Sums of squares for a spin-½ chain of period two with YY, XZ and X terms

Each cell n ∈ ℤ has two spins ½, with Pauli matrices (Xₙ, Yₙ, Zₙ) and (X′ₙ, Y′ₙ, Z′ₙ), and

H = Σₙ [−Y′ₙYₙ₊₁ − 0.5 XₙZ′ₙ + 0.5 Xₙ].

Bound the ground-state energy per cell, e, by writing H as a constant plus squares.

Bounds are rounded outwards (lower ones down, upper ones up), but values after ≈ are rounded to the nearest. Gaps come from the printed numbers.

Term by term, e ≥ −2. Anticommuting terms do better: (−Y′₁Y₂ − 0.5X₁Z′₁)² = 1.25, which leaves 0.5X₁, so e ≥ −0.5 − √1.25 ≥ −1.619.

A square A†A has a nonnegative mean, and a Pauli string's lies in [−1, 1]. Write ≃ for equality once summed over translates.
A = 3 + 2X₂ − 2Y′₁Y₂ has A†A = 17 + 12X₂ − 12Y′₁Y₂ ≃ 17 + 12X₁ − 12Y′₁Y₂.
B = 3 − 2Y′₁Y₂ − 2X₂Z′₂ has B†B = 17 − 12Y′₁Y₂ − 12X₂Z′₂ ≃ 17 − 12X₁Z′₁ − 12Y′₁Y₂.
The summand of H is then ≃ (1/24) A†A + (1/24) B†B − 17/12, so e ≥ −17/12 ≈ −1.4167.

A better choice:
C = 7 − X₁ + 4Z′₁ − 2X₁Z′₁ − 5Y′₁Y₂ has C†C = 95 − 30X₁ + 60Z′₁ − 36X₁Z′₁ − 70Y′₁Y₂ + 10X₁Y′₁Y₂.
D = 4 + X₁ − 4Y′₁Y₂ + 3iY′₁Z₂ has D†D = 42 + 8X₁ + 24X₂ − 32Y′₁Y₂ − 8X₁Y′₁Y₂ ≃ 42 + 32X₁ − 32Y′₁Y₂ − 8X₁Y′₁Y₂.
E = 7 + 2X₂ − Z′₂ − 6Y′₁Y₂ + 2iY′₁Z₂ − 3X₂Z′₂ has E†E = 103 + 58X₂ − 26Z′₂ − 76Y′₁Y₂ − 46X₂Z′₂ ≃ 103 + 58X₁ − 26Z′₁ − 46X₁Z′₁ − 76Y′₁Y₂.
The summand of H is then ≃ 0.0035 C†C + 0.0042 D†D + 0.0081 E†E − 1.3432 + 0.0008 X₁ + 0.0006 Z′₁ − 0.0014 X₁Z′₁ − 0.005 Y′₁Y₂ − 0.0014 X₁Y′₁Y₂, so e ≥ −1.3524, after subtracting the sizes of the leftover strings.

Matrix-product states of bond dimension χ give e ≤ −1.327531 (χ = 2) and −1.327572 (χ = 4 to 32). From its unrounded means, the best has ⟨C†C⟩ = 0.79, ⟨D†D⟩ = 0.83 and ⟨E†E⟩ = 1.71. With their weights these contribute 0.0028 + 0.0035 + 0.0139 = 0.0202 to its excess of about 0.0248 over −1.3524, and the leftover strings the rest. The best product state found has −1.154701, which puts the correlation energy at about 0.172871. Gaps to −1.327572 below are fractions of that.

A semidefinite program finds the best squares built from all strings, of limited length, in a window of sites (ordered 1, 1′, 2, …), with leftover terms of H bounded by their size:

most factors | most sites spanned | window | strings | e ≥ | gap | time
1 | 1 | 4 | 13 | −1.619 | 169% | 0.03 s
1 | 1 | 12 | 37 | −1.619 | 169% | 0.03 s
2 | 2 | 4 | 40 | −1.341 | 7.8% | 0.03 s
2 | 2 | 10 | 112 | −1.3297 | 1.2% | 0.07 s
2 | 3 | 6 | 100 | −1.3290 | 0.83% | 0.07 s
3 | 3 | 4 | 112 | −1.341 | 7.8% | 0.05 s
3 | 3 | 6 | 208 | −1.3288 | 0.71% | 0.1 s
2 | 3 | 10 | 184 | −1.32812 | 0.32% | 0.1 s
3 | 3 | 8 | 304 | −1.32772 | 0.086% | 0.4 s
3 | 3 | 12 | 496 | −1.327598 | 0.015% | 1 s
3 | 4 | 6 | 397 | −1.3288 | 0.71% | 0.2 s
4 | 4 | 6 | 640 | −1.3288 | 0.71% | 0.8 s
4 | 4 | 8 | 1024 | −1.32772 | 0.086% | 2 s

So −1.327598 ≤ e ≤ −1.327572. The lower bound comes from the row (3, 3, 12), by a separate certificate that is not printed.

uncertified mean | best row's optimum | trial state
Y′ₙYₙ₊₁ | 0.633 | 0.633
XₙZ′ₙ | 0.623 | 0.623
Xₙ | −0.765 | −0.765
Z′ₙ | −0.765 | −0.765
XₙY′ₙYₙ₊₁ | −0.449 | −0.449